Young-diagram inequalities for the SU(3) orthogonal-dimer chain

For each n ∈ ℤ, the sites aₙ, bₙ, cₙ and dₙ have three states (colours), P swaps two sites, and

H = Σₙ [P(aₙ, bₙ) + P(aₙ, cₙ) + P(bₙ, dₙ) + P(cₙ, dₙ) + 2 [P(bₙ, cₙ) + P(dₙ, aₙ₊₁)]].

Bound the ground-state energy per cell, e, in exact rationals.

Bounds and percentage ranges are rounded outwards (lower ends down, upper ends up), but values after ≈ are rounded to the nearest. The gap and percentages come from the printed bounds.

Averaged over n, let x = ⟨P(aₙ, bₙ) + P(aₙ, cₙ) + P(bₙ, dₙ) + P(cₙ, dₙ)⟩/4, y = ⟨P(bₙ, cₙ)⟩ and z = ⟨P(dₙ, aₙ₊₁)⟩, so that e = 4x + 2y + 2z. A block here is two groups of sites, with one coupling inside each and one between them. The sum P(A) of all swaps in a group equals Σ(column − row) over the boxes of its Young diagram, which has at most three rows and is written by row lengths. The swaps across are P(A; B) = P(A ∪ B) − P(A) − P(B), and α⊗β → γ gives the diagrams of A, B and A ∪ B. A block's lowest level, averaged over its images under the lattice's symmetries, is a linear inequality on the means, and a linear program combines these.

Single bonds give x ≥ −1, y ≥ −1 and z ≥ −1, so e ≥ −4 − 2 − 2 = −8. Such blocks of three gain nothing in x, y and z alone.

Blocks of four sites:
- P(a₁, d₁; b₁, c₁) is least for [11]⊗[2] → [211], at −2 + 1 − 1 = −2, tied with [2]⊗[11] → [211] and [2]⊗[2] → [22], so x ≥ −1/2 (the last optimum had −1).
Then e = 4x + 2y + 2z ≥ −2 − 2 − 2 = −6. An optimal point is x = −1/2, y = −1, z = −1. Such blocks of five or six gain nothing in x, y and z alone.

Bring in the uncoupled p = ⟨P(bₙ, aₙ₊₁) + P(cₙ, aₙ₊₁) + P(dₙ, bₙ₊₁) + P(dₙ, cₙ₊₁)⟩/4, which must cancel in the end:
- P(b₁, c₁, d₁, a₂) is least in [211], at −1 − 2 + 1 = −2, so 2x + y + z + 2p ≥ −2.
- 2P(c₁, a₂; d₁) − P(c₁, a₂) is least for [11]⊗[1] → [111], at 2(−3 + 1) − (−1) = −3, tied with [2]⊗[1] → [21], so 2x + 2z − p ≥ −3.
Then e = (8/5)x + (2/5)(2x + y + z + 2p) + (4/5)(2x + 2z − p) + (8/5)y ≥ −4/5 − 4/5 − 12/5 − 8/5 = −28/5 = −5.6. An optimal point is x = −1/2, y = −1, z = −4/5, p = 2/5.

Bring in the uncoupled q = ⟨P(aₙ, dₙ)⟩, which must cancel in the end:
- 3P(b₁, c₁, d₁; a₁, a₂) + 5P(b₁, c₁, d₁) is least for [111]⊗[11] → [221], at 3(−2 + 3 + 1) + 5×(−3) = −9, tied with [111]⊗[2] → [311] and [21]⊗[2] → [221], so 16x + 5y + 3z + 6p + 3q ≥ −9.
- −2P(b₁, c₁; a₂) + P(b₁, c₁) is least for [11]⊗[1] → [21], at −2(0 + 1) + (−1) = −3, tied with [2]⊗[1] → [3], so y − 4p ≥ −3.
- P(a₁, d₁) is ±1, so q ≤ 1.
Then e = (2/13)(16x + 5y + 3z + 6p + 3q) + (10/13)(2x + 2z − p) + (31/26)y + (1/26)(y − 4p) − (6/13)q ≥ −18/13 − 30/13 − 31/26 − 3/26 − 6/13 = −71/13 ≈ −5.4615. An optimal point is x = −25/52, y = −1, z = −10/13, p = 1/2, q = 1.

All two-group blocks of up to six among seven consecutive sites (ordered a₁, b₁, c₁, d₁, a₂, …), with 11 unknowns, stay at −71/13. The uncoupled p and q were picked with hindsight, by trying subsets of the means in this program's certificate.

From above, take products of antisymmetrized blocks. A swap is −1 inside one, and between blocks its mean is the chance of equal colours. Periods of 1, 2 and 3 cells were searched.
- Single sites, repeated every two cells: give colour 1 to a₁, d₁, b₂, colour 2 to b₁, a₂, d₂ and colour 3 to c₁, c₂. Then x = 0, y = 0 and z = 0, so e ≤ 0.
- Pairs, repeated every cell: antisymmetrize b₁c₁ in colours {1, 2} and d₁a₂ in colours {1, 3}. Then x = 1/4, y = −1 and z = −1, so e ≤ −3.
- Up to three sites, repeated every two cells: antisymmetrize a₁b₁c₁ in a singlet, d₁a₂ in colours {1, 2} and b₂c₂d₂ in a singlet. Then x = (−4×1 + 4×1/3)/8 = −1/3, y = −1 and z = (−1 + 1/3)/2 = −1/3, so e ≤ −4.

Numerically, weighted clusters of 9 sites certify e ≥ −5.009 (0.6 s for the best cluster tried), and a matrix-product state of bond dimension 32 certifies e ≤ −4.797 (4 s). The gap between the rational bounds −71/13 and −4 is 1.46, about 20% of the best upper bound's depth below the infinite-temperature energy of 8/3. By the numerical bounds, the rational lower bound's own error is 30 to 46% of that gap.

The matrix-product state has x = −0.3785, y = −0.9999, z = −0.6420, p = 0.4240 and q = 0.7692 (uncertified). Its excess over −71/13, which includes its own error, is the sum of each inequality's slack times its multiplier:

inequality | slack | multiplier | product
16x + 5y + 3z + 6p + 3q ≥ −9 | 0.8701 | 2/13 | 0.1339
2x + 2z − p ≥ −3 | 0.5350 | 10/13 | 0.4115
y ≥ −1 | 0.0001 | 31/26 | 0.0001
y − 4p ≥ −3 | 0.3041 | 1/26 | 0.0117
q ≤ 1 | 0.2308 | 6/13 | 0.1065

These products, from the rounded means, add up to 0.6637.